Bounds on the magnetization of the Kondo lattice model on the triangular tube at n = 4/3

Spin-½ electrons move on an infinite one-dimensional lattice with sites A, B and C in each cell. Each site i also has a localized spin ½, labelled i′. Each cell's bonds, with the far end's cell offset in brackets, are of two types:
  α (legs): A–A(1), B–B(1), C–C(1), with t = 1
  β (rungs): A–B, A–C, B–C, with t = 1.5
Each site has four bonds.

  H = −Σ_bonds t T_ij + Σ_sites J_K S_i·S_i′,

with T_ij = Σ_σ (c†_iσ c_jσ + h.c.), n_i = n_i↑ + n_i↓ and S_i the spin at i. Here J_K = 6. There are n = 4/3 electrons per site, or 4 per cell. Let m be twice the total Sᶻ per site, and e(m) the lowest energy per site at that m. How large can m be in a ground state, with and without a field term −b m?

Bounds are rounded outwards (lower ones down, upper ones up), the lines' intercepts down and trial values Φ up; a tiny safety margin can shift even round values. Percentages come from the printed numbers, and the percentage of saturation is rounded up.

Lower bounds come from Anderson's argument. In a symmetry-averaged state equivalent terms have equal means, so one cell of H − μ Σ n_i − 2bSᶻ has the same mean as any cluster operator h with the same total coefficient for each type of term. That mean is at least the lowest level of h over all particle numbers. All sites are equivalent. The coefficients are optimized on the sites A0 B0 A1, and then on A0 B0 C0 A1 B1, there with T_ij and S_i·S_j allowed on further pairs, in 4 s a point. Sites are named by position, so B1 is site B of cell 1. Upper bounds are from matrix-product states of bond dimension up to 56. The gap between the two is given relative to the energy 0.795 that the lowest trial state gains over uncorrelated sites, filled at random so as to minimize just the on-site terms. These have energy −3.000.

At m = 1/3, with sites numbered from 1 as listed, the coefficients on three sites, at μ = 3.79 and b = 0.22, round to
  h = −3 T_13 − 4.5 T_12 + 10.66 S_1·S_1′ + 5.55 S_2·S_2′ + 1.79 S_3·S_3′ − 6.06 n_1 − 3.72 n_2 − 1.59 n_3 − 1.16 Sᶻ_1 − 0.43 Sᶻ_2 + 0.27 Sᶻ_3 − 0.45 Sᶻ_1′ − 0.89 Sᶻ_2′ + 0.02 Sᶻ_3′.
With 0, 1, 2, … electrons the lowest levels are about −0.68, −16.81, −24.67, −28.08, −28.860, −28.818, −23.42. The proved minimum gives e ≥ [−28.8597 + 3.79 × 4 + 0.22]/3 ≥ −4.494.

At m = 13/9, the coefficients on three sites, at μ = 2.37 and b = 4.64, round to
  h = −3 T_13 − 4.5 T_12 + 16.16 S_1·S_1′ + 1.84 S_2·S_2′ − 3.51 n_1 − 2 n_2 − 1.6 n_3 − 18.96 Sᶻ_1 − 6.18 Sᶻ_2 − 2.7 Sᶻ_3 − 25.07 Sᶻ_1′ − 2.77 Sᶻ_2′.
The levels are about −13.92, −26.40, −31.27, −34.779, −34.799, −34.760, −28.14. The proved minimum gives e ≥ [−34.7995 + 2.37 × 4 + 4.64 × 13/3]/3 ≥ −1.738. A separate certificate, not shown, has less rounded coefficients, and its own minimum over all particle numbers gives −1.736.

The table's other lower bounds, including all those on 5 sites, come from separate certificates that are not shown. Unless stated otherwise, what follows uses the better lower bound in each row. Full polarization is m = 5/3. Each certificate holds at every m, as a line of slope b below e(m).
m | lower bound, 3 sites | lower bound, 5 sites | upper bound | gap | the better bound's line
0 | −4.500 | −4.016 | −3.795 | 28% | −4.016
1/3 | −4.494 | −3.977 | −3.766 | 27% | −4.206 + 0.687m
2/3 | −4.081 | −3.387 | −3.049 | 43% | −4.604 + 1.825m
1 | −3.601 | −2.700 | −2.253 | 56% | −5.194 + 2.494m
4/3 | −2.240 | −1.524 | −1.227 | 37% | −7.06 + 4.152m
13/9 | −1.736 | −1.054 | −0.833 | 28% | −7.283 + 4.312m
5/3 | −0.667 | −0.078 | 0.001 | 9.9% | –
At full polarization any large enough b will do, so no line is listed.

Without a field, no line may lie above a trial energy at the ground state's m. Here the state with m = 0 reaches −3.795, so m ≤ (−3.795 + 4.604)/1.825 ≤ 0.45. That is 27% of saturation at most. By convexity and spin reversal e(0) is the minimum, so full polarization costs at least −0.078 + 3.795 = 3.717 and at most 0.001 + 4.016 = 4.017 per site. To beat the state with m = 4/3, saturation needs b ≥ (−0.078 + 1.227)/(1/3) ≥ 3.447.

In a field, m minimizes e − bm. A line a + sm and a trial value Φ of e − bm then require a + (s − b)m ≤ Φ.
  At b = 1 the state with m = 1/3 reaches −4.099, so m ≥ (−4.099 + 4.016)/(0 − 1) ≥ 0.08 and m ≤ (−4.099 + 4.604)/(1.825 − 1) ≤ 0.62.
  At b = 1.5 the state with m = 1/3 reaches −4.266, so m ≥ (−4.266 + 4.016)/(0 − 1.5) ≥ 0.16 and m ≤ (−4.266 + 5.194)/(2.494 − 1.5) ≤ 0.94.
  At b = 2.5 the state with m = 1 reaches −4.753, so m ≥ (−4.753 + 4.206)/(0.687 − 2.5) ≥ 0.30 and m ≤ (−4.753 + 7.283)/(4.312 − 2.5) ≤ 1.40.
  At b = 3.5 the state with m = 4/3 reaches −5.893, so m ≥ (−5.893 + 4.604)/(1.825 − 3.5) ≥ 0.76.

Convexity also brackets the field that holds a given m between chords (lower limits under 0.01 are left out):
  m = 1/3: b ≤ (−2.253 + 3.977)/(2/3) ≤ 2.59
  m = 2/3: b ≥ (−3.387 + 3.766)/(1/3) ≥ 1.13 and b ≤ (−1.227 + 3.387)/(2/3) ≤ 3.24
  m = 1: b ≥ (−2.700 + 3.766)/(2/3) ≥ 1.59 and b ≤ (0.001 + 2.700)/(2/3) ≤ 4.06
  m = 4/3: b ≥ (−1.524 + 3.049)/(2/3) ≥ 2.28 and b ≤ (0.001 + 1.524)/(1/3) ≤ 4.58
  m = 13/9: b ≥ (−1.054 + 2.253)/(4/9) ≥ 2.69 and b ≤ (0.001 + 1.054)/(2/9) ≤ 4.75